Thermal correlation of the spin-½ XYZ model on the square lattice with two types of bond at T = 16

The infinite square lattice has sites A and B in each cell (x,y). With a bare letter meaning cell 0, the bonds of type 1 are the translates of A–B, A–B(−1,0) and A–B(0,−1); those of type 2 are the translates of A–B(−1,−1). Each site has Pauli matrices X, Y, Z, and H is the sum of XᵢXⱼ + 2 YᵢYⱼ + 4 ZᵢZⱼ over bonds of type 1 and (1/4) XᵢXⱼ + (1/2) YᵢYⱼ + ZᵢZⱼ over bonds of type 2. Bound ⟨Z₁Z₂⟩, where spin 1 is on A and spin 2 is on B, in any equilibrium state at temperature T = 16 that has all of H's symmetries.

Bounds are rounded outwards (lower ones down, upper ones up), unless marked "about". Gaps come from the printed numbers.

In equilibrium no local operator a can lower the free energy, which gives the energy–entropy balance ⟨a†[H,a]⟩/T ≥ ⟨a†a⟩ ln(⟨a†a⟩/⟨aa†⟩). The right side is convex, and so at least its tangent (1 + t)⟨a†a⟩ − c⟨aa†⟩ whenever c ≥ eᵗ.

Number the nearby sites 3 = B(−1,0), 4 = B(0,−1), 5 = B(−1,−1), 6 = A(1,0), 7 = A(0,1), 8 = A(1,1). Then [H, X₁] = −4iZ₁Y₂ + 8iY₁Z₂ − 4iZ₁Y₃ + 8iY₁Z₃ − 4iZ₁Y₄ + 8iY₁Z₄ − iZ₁Y₅ + 2iY₁Z₅ and [H, Z₁] = −2iY₁X₂ + 4iX₁Y₂ − 2iY₁X₃ + 4iX₁Y₃ − 2iY₁X₄ + 4iX₁Y₄ − (1/2)iY₁X₅ + iX₁Y₅, and so on. Symmetry, with complex conjugation, reduces the averages needed below to m₁ = ⟨Z₁Z₂⟩, m₂ = ⟨X₁X₂⟩, m₃ = ⟨Y₁Y₂⟩, m₄ = ⟨Y₁Y₃⟩, m₅ = ⟨Z₁Z₃⟩, m₆ = ⟨Y₁Y₅⟩, m₇ = ⟨Z₁Z₅⟩, m₈ = ⟨Z₂Z₃⟩, m₉ = ⟨Z₂Z₅⟩, m₁₀ = ⟨X₁X₃⟩ and m₁₁ = ⟨X₁X₅⟩. Each inequality is scaled to whole numbers.

For a lower bound:
a = −iY₂ − Z₁X₂ has ⟨a†a⟩ = 2 − 2m₁, ⟨aa†⟩ = 2 + 2m₁ and ⟨a†[H,a]⟩ = 16 − 16m₁ − 4m₂ − 4m₃ − 16m₄ − 32m₅ − 2m₆ − 4m₇ + 32m₈ + 4m₉ − 8m₁₀ − m₁₁, and with t = 2, c = 15/2 gives 160 + 320m₁ − 4m₂ − 4m₃ − 16m₄ − 32m₅ − 2m₆ − 4m₇ + 32m₈ + 4m₉ − 8m₁₀ − m₁₁ ≥ 0.
As no m exceeds 1 in size, m₁ ≥ −267/320, about −0.834.

Imposing this for every a on k connected sites, at 12 equally spaced t up to ±1.1, with stationarity and positive density matrices on k + 1 sites, is a semidefinite program. Gaps are relative to the size of a 14-site cluster's uncertified −0.25.
k | shapes of k sites | unknown averages | m₁ ≥ | m₁ ≤ | gap | time
1 | 1 | 9 | −1.000 | 1.000 | 800% | 0.1 s
2 | 3 | 18 | −0.681 | 0.145 | 330% | 0.4 s
3 | 4 | 294 | −0.563 | −0.002 | 224% | 14 s

At k = 3, the range is [−1.000, 1.000] without the balance inequalities, [−0.995, 0.229] with only the negative t, [−0.564, 0.007] with only the positive t, and [−0.662, 0.003] with four t up to ±0.9. Leaving out stationarity gives [−0.564, −0.002]. At other temperatures, with the t spaced to suit, it is [−0.077, −0.049] at T = 64, [−0.192, −0.064] at T = 32, [−0.983, 0.212] at T = 8 and [−0.996, 0.488] at T = 4.